The magnetization curve of the spin-(3/2, ½) Heisenberg ladder with unequal legs

Each cell n ∈ ℤ has spins aₙ and bₙ of lengths 3/2 and ½ (ħ = 1), and

H = H₀ − h Sᶻ_total, with H₀ = Σₙ [aₙ·aₙ₊₁ + 2 bₙ·bₙ₊₁ + 0.5 aₙ·bₙ].

Bound M, the ground state's Sᶻ per cell, for h ≥ 0.

Bounds on energies, M and h are rounded outwards (lower ones down, upper ones up). Widths come from the printed bounds.

Let e(h) be the ground-state energy per cell. At h = 4, the translates of

K = 0.5 a₁·a₂ + 0.5 a₂·a₃ + 2 b₁·b₂ + 0.5 a₂·b₂ − aᶻ₁ − 2.25 aᶻ₂ − 0.75 aᶻ₃ − 1.75 bᶻ₁ − 2.25 bᶻ₂

add up to H. The lowest sectors of K begin at −5.853 for total Sᶻ = ½ (46 states), −6.177 for 3/2 (38), −6.326 for 5/2 (25) and −6.208 for 7/2 (13). So e(4) ≥ −6.326.

Below, L ≤ e comes in the same way from clusters of up to eight spins, with optimized weights. These are separate certificates, which are not printed, and L(4) = −6.088 improves on the bound from K. A matrix-product state with ⟨H₀⟩ ≤ ε and magnetization m (both rounded safely) gives e ≤ U = ε − hm, rounded up. Reversing all spins shows that M ≥ 0 for h > 0. A ground state at h is a trial state at h′, so (h′ − h)M ≤ U(h) − L(h′), and the best h′ on each side gives the last column. A cluster certificate proves M = 2 for h > 6.367.

h | ε | m | U | L | proved M
0 | −3.9477 | 0 | −3.9477 | −4.164 | within ±0.28
0.5 | −3.922 | 0.0942 | −3.9691 | −4.168 | 0 to 0.40
1 | −3.8285 | 0.218 | −4.0465 | −4.232 | 0 to 0.52
1.5 | −3.6603 | 0.3524 | −4.1889 | −4.36 | 0.02 to 0.64
2 | −3.414 | 0.493 | −4.4 | −4.558 | 0.16 to 0.78
2.5 | −3.0856 | 0.6388 | −4.6826 | −4.822 | 0.32 to 0.91
3 | −2.669 | 0.7902 | −5.0396 | −5.173 | 0.48 to 1.05
3.5 | −2.1563 | 0.9479 | −5.4739 | −5.589 | 0.65 to 1.21
4 | −1.5363 | 1.1131 | −5.9887 | −6.088 | 0.81 to 1.37
4.5 | −0.7955 | 1.2874 | −6.5888 | −6.68 | 1.00 to 1.52
5 | 0.0631 | 1.4681 | −7.2774 | −7.349 | 1.19 to 1.65
5.5 | 0.9847 | 1.6437 | −8.0556 | −8.102 | 1.41 to 1.82
6 | 1.9299 | 1.8081 | −8.9187 | −8.967 | 1.63 to 1.92
6.5 | 3.125 | 2 | −9.875 | −9.875 | 2

The trial magnetization rises at every step of this grid until it saturates.

At h = 3, the rows 2 and 4 give (−4.558 + 5.0396)/1 ≤ M ≤ (−5.0396 + 6.088)/1. That interval depends on the cluster (a run of sites in the order a₁, b₁, a₂, …) as follows. The row a₁…a₃ beats the −6.326 of K on the same cluster, because K has simple weights in place of the optimal ones.

best of up to three clusters of each length, by the sum of both L | L(2) | L(4) | M(3) | width, as a part of saturation | time
a₁…b₂ | −5.355 | −6.477 | 0 to 1.44 | 72% | 0.05 s
a₁…a₃ | −4.995 | −6.288 | 0.04 to 1.25 | 61% | 0.1 s
a₁…b₃ | −4.686 | −6.208 | 0.35 to 1.17 | 41% | 0.4 s
a₁…a₄ | −4.612 | −6.115 | 0.42 to 1.08 | 33% | 2 s
first table (up to 8 spins) | −4.558 | −6.088 | 0.48 to 1.05 | 29% | 2 s

The rounded table can't prove an exactly flat plateau, but it limits how wide one can be. A state of magnetization M has ⟨H₀⟩ ≥ L + hM for every row of the first table. To be a ground state it must lie at or below every trial energy, which is possible only between the fields listed here for chosen values of M.

M | ⟨H₀⟩ ≥ | lowest h | highest h
0 | −4.164 | 0 | (−3.6603 + 4.164)/0.3524 ≤ 1.43
1 | −2.088 | (−2.088 + 2.669)/(1 − 0.7902) ≥ 2.76 | (−0.7955 + 2.088)/(1.2874 − 1) ≤ 4.50